Six protons and seven neutrons in the 0h11/2 shell with a delta force: bounds on the lowest T = 1/2 level

Six protons and seven neutrons occupy one j = 11/2 orbit, a finite basis of 24 states. In MeV,
H = −2 n₀ − 1.02 n₁ − 0.49 n₂ − 0.42 n₃ − 0.26 n₄ − 0.32 n₅ − 0.16 n₆ − 0.3 n₇ − 0.11 n₈ − 0.35 n₉ − 0.06 n₁₀ − 0.66 n₁₁,
where n_J counts the pairs of angular momentum J = 0, …, 11 (isospin 1 for even J, 0 for odd). The pair energies are those of an attractive contact force, scaled and rounded. Bound E, the lowest of the 14,644 levels with isospin T = 1/2 and any total spin I.

Bounds are rounded outwards (lower ones down, upper ones up), and the certificate's collected terms down. Gaps and percentages come from the printed numbers.

⟨H⟩ depends only on the mean n_J ≥ 0, so minimizing it under any conditions that every state obeys bounds E from below. There are 13·12/2 = 78 pairs, so E ≥ 78·(−2) = −156. Written as a sum over pairs, T² fixes Y = n₀ + n₂ + n₄ + n₆ + n₈ + n₁₀ at T(T + 1)/2 + 3·13·11/8 = 54. These sum rules give −132.48, at n₀ = 54 and n₁ = 24.

The square of the rank-k multipole operator (k = 1, …, 11) can't be negative. Recoupled into pairs, it is G_k = 13 + 2 Σ R_k(J) n_J ≥ 0, with R_k(J) = −12(−1)^J{11/2 11/2 J; 11/2 11/2 k} (a 6j symbol). The isovector one (k ≥ 1) is G′_k = 39 + 2 (Σ_(J even) − 3 Σ_(J odd)) R_k(J) n_J ≥ 0. The eleven holes form pairs too. In a channel of w = 2J + 1 (singlet) or 3(2J + 1) (triplet) states, reordering the operators counts h_J = n_J + w(1 − 2·13/24) ≥ 0 of them, so n₀ ≥ 1/4, n₁ ≥ 1/4, n₂ ≥ 5/4, n₃ ≥ 7/12, n₄ ≥ 9/4, n₅ ≥ 11/12, n₆ ≥ 13/4, n₇ ≥ 5/4, n₈ ≥ 17/4, n₉ ≥ 19/12, n₁₀ ≥ 21/4 and n₁₁ ≥ 23/12. The SO(5) quasi-spin Casimir gives n₀ = [(13 − v)(17 − v)/4 + t(t + 1) − 3/4]/12 at seniority v and reduced isospin t. State counting allows (v, t) = (1, 1/2), (3, 3/2), (3, 1/2), (5, 5/2) and (5, 3/2), with n₀ = 4, 19/6, 35/12, 8/3 and 9/4, and seven more, down to 1/4, so n₀ ≤ 4.

Of these 35 inequalities the minimum violates 20. Each step imposes the violated one that raises the bound most. Only the closest runners-up are named, and bounds come from the unrounded minima.
1. Imposing n₀ ≤ 4 gives E ≥ −56.98, at n₀ = 4, n₁ = 24 and n₂ = 50. In its place, G′₁₁ (which was −191) would give −58.74, G₅ (which was −123) would give −70.89 and G₃ (which was −135) would give −74.77.
2. G′₁₁ = 39 − (1352078 n₀ + 3432198 n₁ + 817190 n₂ + 1470942 n₃ + 245157 n₄ + 302841 n₅ + 33649 n₆ + 26565 n₇ + 1771 n₈ + 759 n₉ + 23 n₁₀ + 3 n₁₁)/676039 is −151 there. Imposing G′₁₁ ≥ 0 gives E ≥ −40.34, at n₀ = 4, n₂ ≈ 15.21, n₄ ≈ 34.79 and n₁₁ = 24. In its place, G₁ (which was −133) would give −41.55, G₃ (which was −88) would give −43.34 and G₅ (which was −22) would give −50.90.
3. G′₁ = 39 − (286 n₀ − 834 n₁ + 262 n₂ − 714 n₃ + 206 n₄ − 498 n₅ + 118 n₆ − 186 n₇ − 2 n₈ + 222 n₉ − 154 n₁₀ + 726 n₁₁)/143 is −169 there. Imposing G′₁ ≥ 0 gives E ≥ −32.09, at n₀ = 4, n₂ ≈ 21.35, n₅ ≈ 11.58, n₁₀ ≈ 28.65 and n₁₁ ≈ 12.42. In its place, G₁₁ (which was −26) would give −36.11.
4. G₁₁ = 13 − (1352078 n₀ − 1144066 n₁ + 817190 n₂ − 490314 n₃ + 245157 n₄ − 100947 n₅ + 33649 n₆ − 8855 n₇ + 1771 n₈ − 253 n₉ + 23 n₁₀ − n₁₁)/676039 is −19.1 there. Imposing G₁₁ ≥ 0 gives E ≥ −31.20, at n₀ = 4, n₁ ≈ 3.58, n₂ ≈ 9.51, n₅ ≈ 3.00, n₁₀ ≈ 40.49 and n₁₁ ≈ 17.43. In its place, G′₃ (which was −72) would give −31.47.
5. G′₂ = 39 + (10010 n₀ − 27510 n₁ + 7562 n₂ − 15990 n₃ + 2690 n₄ + 210 n₅ − 2590 n₆ + 13314 n₇ − 5110 n₈ + 12090 n₉ − 550 n₁₀ − 18150 n₁₁)/5005 is −25.8 there. Imposing G′₂ ≥ 0 gives E ≥ −30.96, at n₀ = 4, n₁ ≈ 3.08, n₂ ≈ 1.70, n₄ ≈ 26.03, n₅ ≈ 8.63, n₁₀ ≈ 22.26 and n₁₁ ≈ 12.29. In its place, n₉ ≥ 19/12 would give −30.99.
6. Imposing n₉ ≥ 19/12 gives E ≥ −30.80, at n₀ = 4, n₁ ≈ 3.27, n₂ ≈ 3.75, n₄ ≈ 19.22, n₅ ≈ 6.42, n₉ = 19/12, n₁₀ ≈ 27.03 and n₁₁ ≈ 12.72. In its place, n₃ ≥ 7/12 would give −30.87.
7. Imposing n₃ ≥ 7/12 gives E ≥ −30.72, at n₀ = 4, n₁ ≈ 3.04, n₂ ≈ 3.48, n₃ = 7/12, n₄ ≈ 20.10, n₅ ≈ 6.20, n₉ = 19/12, n₁₀ ≈ 26.42 and n₁₁ ≈ 12.59. In its place, n₇ ≥ 5/4 would give −30.77.
8. Imposing n₇ ≥ 5/4 gives E ≥ −30.69, at n₀ = 4, n₁ ≈ 3.20, n₂ ≈ 4.67, n₃ = 7/12, n₄ ≈ 16.15, n₅ ≈ 4.31, n₇ = 5/4, n₉ = 19/12, n₁₀ ≈ 29.18 and n₁₁ ≈ 13.07. In its place, n₈ ≥ 17/4 would give −30.69.
9. Imposing n₈ ≥ 17/4 gives E ≥ −30.66, at n₀ = 4, n₁ ≈ 3.12, n₂ ≈ 4.17, n₃ = 7/12, n₄ ≈ 17.79, n₅ ≈ 5.26, n₇ = 5/4, n₈ = 17/4, n₉ = 19/12, n₁₀ ≈ 23.79 and n₁₁ ≈ 12.21. In its place, G₄ (which was −12) would give −30.67.
10. G₇ = 13 − (461890 n₀ + 100130 n₁ − 204782 n₂ − 132430 n₃ + 127585 n₄ + 135185 n₅ − 114855 n₆ − 107031 n₇ + 182055 n₈ − 102985 n₉ + 27775 n₁₀ − 3025 n₁₁)/230945 is −9.99 there. Imposing G₇ ≥ 0 gives E ≥ −30.65, at n₀ = 4, n₁ ≈ 2.96, n₂ ≈ 5.24, n₃ = 7/12, n₄ ≈ 12.51, n₅ ≈ 7.00, n₆ ≈ 12.31, n₇ = 5/4, n₈ = 17/4, n₉ = 19/12, n₁₀ ≈ 15.69 and n₁₁ ≈ 10.62. In its place, G′₃ (which was −9.7) would give −30.65.
11. G₅ = 13 − (14586 n₀ + 8466 n₁ − 102 n₂ − 5950 n₃ − 5695 n₄ − 307 n₅ + 4953 n₆ + 4269 n₇ − 2445 n₈ − 5625 n₉ + 4851 n₁₀ − 1089 n₁₁)/7293 is −3.12 there. Imposing G₅ ≥ 0 gives E ≥ −30.62, at n₀ = 4, n₁ ≈ 2.806, n₂ ≈ 5.238, n₃ = 7/12, n₄ ≈ 11.709, n₅ ≈ 8.786, n₆ ≈ 18.078, n₇ = 5/4, n₈ ≈ 8.598, n₉ = 19/12, n₁₀ ≈ 6.378 and n₁₁ ≈ 8.992. In its place, G₁ (which was −12) would give −30.63.
12. G₁ = 13 − (286 n₀ + 278 n₁ + 262 n₂ + 238 n₃ + 206 n₄ + 166 n₅ + 118 n₆ + 62 n₇ − 2 n₈ − 74 n₉ − 154 n₁₀ − 242 n₁₁)/143 is −30.5 there. Imposing G₁ ≥ 0 gives E ≥ −30.32, at n₀ = 4, n₁ ≈ 2.520, n₂ ≈ 5.404, n₃ ≈ 2.208, n₄ ≈ 12.722, n₅ ≈ 4.128, n₆ ≈ 6.877, n₇ = 5/4, n₈ = 17/4, n₉ ≈ 2.643, n₁₀ ≈ 20.747 and n₁₁ ≈ 11.251. In its place, G′₉ (which was −6.7) would give −30.55.
13. G₃ = 13 − (6006 n₀ + 4998 n₁ + 3198 n₂ + 1006 n₃ − 1058 n₄ − 2450 n₅ − 2730 n₆ − 1722 n₇ + 294 n₈ + 2358 n₉ + 2574 n₁₀ − 2178 n₁₁)/3003 is −2.98 there. Imposing G₃ ≥ 0 gives E ≥ −30.00, at n₀ = 4, n₁ ≈ 2.77, n₂ ≈ 2.95, n₃ ≈ 3.20, n₄ ≈ 15.59, n₅ ≈ 0.483, n₆ ≈ 6.83, n₇ ≈ 4.73, n₈ = 17/4, n₉ = 19/12, n₁₀ ≈ 20.38 and n₁₁ ≈ 11.23. In its place, G₄ (which was −0.067) would give −30.32.
14. G′₄ = 39 + (6006 n₀ − 12978 n₁ + 1614 n₂ + 3174 n₃ − 2593 n₄ + 7035 n₅ − 525 n₆ − 4977 n₇ + 2373 n₈ − 999 n₉ − 2871 n₁₀ − 3267 n₁₁)/3003 is −10.2 there. Imposing G′₄ ≥ 0 gives E ≥ −29.97, at n₀ = 4, n₁ ≈ 2.3120, n₂ ≈ 4.1219, n₃ ≈ 2.8963, n₄ ≈ 14.1893, n₅ ≈ 2.4998, n₆ ≈ 6.8957, n₇ ≈ 3.2898, n₈ = 17/4, n₉ = 19/12, n₁₀ ≈ 20.5431 and n₁₁ ≈ 11.4187. In its place, n₅ ≥ 11/12 would give −29.99.
15. G₄ = 13 + (6006 n₀ + 4326 n₁ + 1614 n₂ − 1058 n₃ − 2593 n₄ − 2345 n₅ − 525 n₆ + 1659 n₇ + 2373 n₈ + 333 n₉ − 2871 n₁₀ + 1089 n₁₁)/3003 is −0.032 there. Imposing G₄ ≥ 0 gives E ≥ −29.97, at n₀ = 4, n₁ ≈ 2.313, n₂ ≈ 4.122, n₃ ≈ 2.896, n₄ ≈ 14.183, n₅ ≈ 2.494, n₆ ≈ 6.896, n₇ ≈ 3.296, n₈ ≈ 4.264, n₉ = 19/12, n₁₀ ≈ 20.535 and n₁₁ ≈ 11.417.
Now all 35 hold, and G′₁₁, G₁₁, n₃ ≥ 7/12, n₇ ≥ 5/4 and n₈ ≥ 17/4 are no longer tight. For a certificate, subtract the conditions with rounded multipliers, collect terms, and give all 78 pairs the lowest coefficient:
H ≥ H − 0.9108 (4 − n₀) − 0.07635 G′₁ − 0.04249 G′₂ − 0.09404 h₉ − 0.07563 G₇ − 0.1207 G₅ − 0.1484 G₁ − 0.1608 G₃ − 0.004514 G′₄ − 0.01567 G₄ − 0.4549 (Y − 54)
≥ 9.4838 − 0.5057 n₀ − 0.5058 n₁ − 0.5057 n₂ − 0.5058 n₃ − 0.5057 n₄ − 0.5058 n₅ − 0.5058 n₆ − 0.5058 n₇ − 0.5058 n₈ − 0.5058 n₉ − 0.5058 n₁₀ − 0.5059 n₁₁
≥ 9.4838 − 78·0.5059 ≥ −29.98. The unrounded certificate, which isn't printed, proves the stronger −29.97.
Leaving out one group at a time, the linear program falls to −33.55 without the G′_k, to −30.85 without the odd-rank G_k, to −30.41 without seniority, to −29.99 without the hole pairs and by just 0.0005 (before rounding) without the even-rank G_k.

Trial states in this sector bound E from above. The one of seniority 1, with n_J ≈ 4.00, 0.92, 3.85, 2.15, 6.92, 3.38, 10.00, 4.62, 13.08, 5.85, 16.15, 7.08, gives E ≤ −26.72. The best T = 1/2 vector in 32,583 determinants (2 s), with n_J ≈ 3.78, 1.29, 4.32, 2.13, 7.24, 3.12, 9.96, 4.15, 12.71, 5.38, 15.99, 7.93, gives E ≤ −27.08. The best vector's excess of 2.90 MeV over −29.98 comes from the certificate's terms (multiplier times value in the unrounded state), led by 0.04249·18.6 for G′₂ (27%), 0.07635·8.08 for G′₁ (21%), 0.09404·3.80 for h₉ (12%), 0.01567·14.1 for G₄ (8%) and 0.9108·0.216 for (4 − n₀) (7%).

For O of the form a†a†a† (T1) or a†a†a (T2), the three-body terms of O†O + OO† ≥ 0 cancel, which leaves 61 matrix conditions on the n_J, of size ≤ 12. Step 15 violates 41, above all T2 at rank 7/2 and isospin 1/2. That one implies 4 n₀ − 11 n₁ + 14 n₂ + 9 n₃ + 7 n₄ + 4 n₅ + 5 n₆ − n₇ + 19 n₈ + 82 n₉ − 25 n₁₀ − 23 n₁₁ ≥ 0, where step 15 has −350, and this cut alone gives −29.59. With all 61, a minimum (uncertified) has n_J ≈ 4.00, 1.60, 4.75, 2.14, 7.64, 3.07, 9.70, 3.66, 11.86, 4.88, 16.05, 8.64.
conditions | E ≥ | gap | time
sum rules | −132.48 | 1692% | <1 ms
linear program | −29.97 | 46% | 5 ms
+ T1 | −29.56 | 40% | 40 ms
+ T2 | −28.17 | 17% | 0.1 s
Gaps to the upper bound are shares of the 6.23 MeV of binding below −20.85, the mean energy of all T = 1/2 states. So −28.17 ≤ E ≤ −27.08 MeV, with the lower bound from the T2 row, whose own certificate isn't printed.

Adding ⟨H⟩ ≤ −27.08 and extremizing each n_J encloses its mean in the true lowest state.
J | linear program | + T1, T2
0 | 1.49 to 4.00 | 2.77 to 4.00
1 | 0.25 to 4.92 | 0.66 to 2.80
2 | 1.25 to 10.35 | 2.97 to 6.62
3 | 0.58 to 7.01 | 1.07 to 3.81
4 | 2.25 to 16.76 | 3.43 to 11.71
5 | 0.91 to 7.70 | 1.69 to 4.96
6 | 3.25 to 15.99 | 7.95 to 12.26
7 | 1.25 to 9.88 | 1.99 to 6.41
8 | 4.25 to 25.44 | 8.87 to 19.75
9 | 1.58 to 9.89 | 3.68 to 7.49
10 | 7.77 to 23.27 | 11.38 to 18.19
11 | 5.99 to 11.70 | 6.67 to 9.52
An average state of this isospin has n₀ = 9/11, so the lowest one has at least 3.3 times as many J = 0 pairs.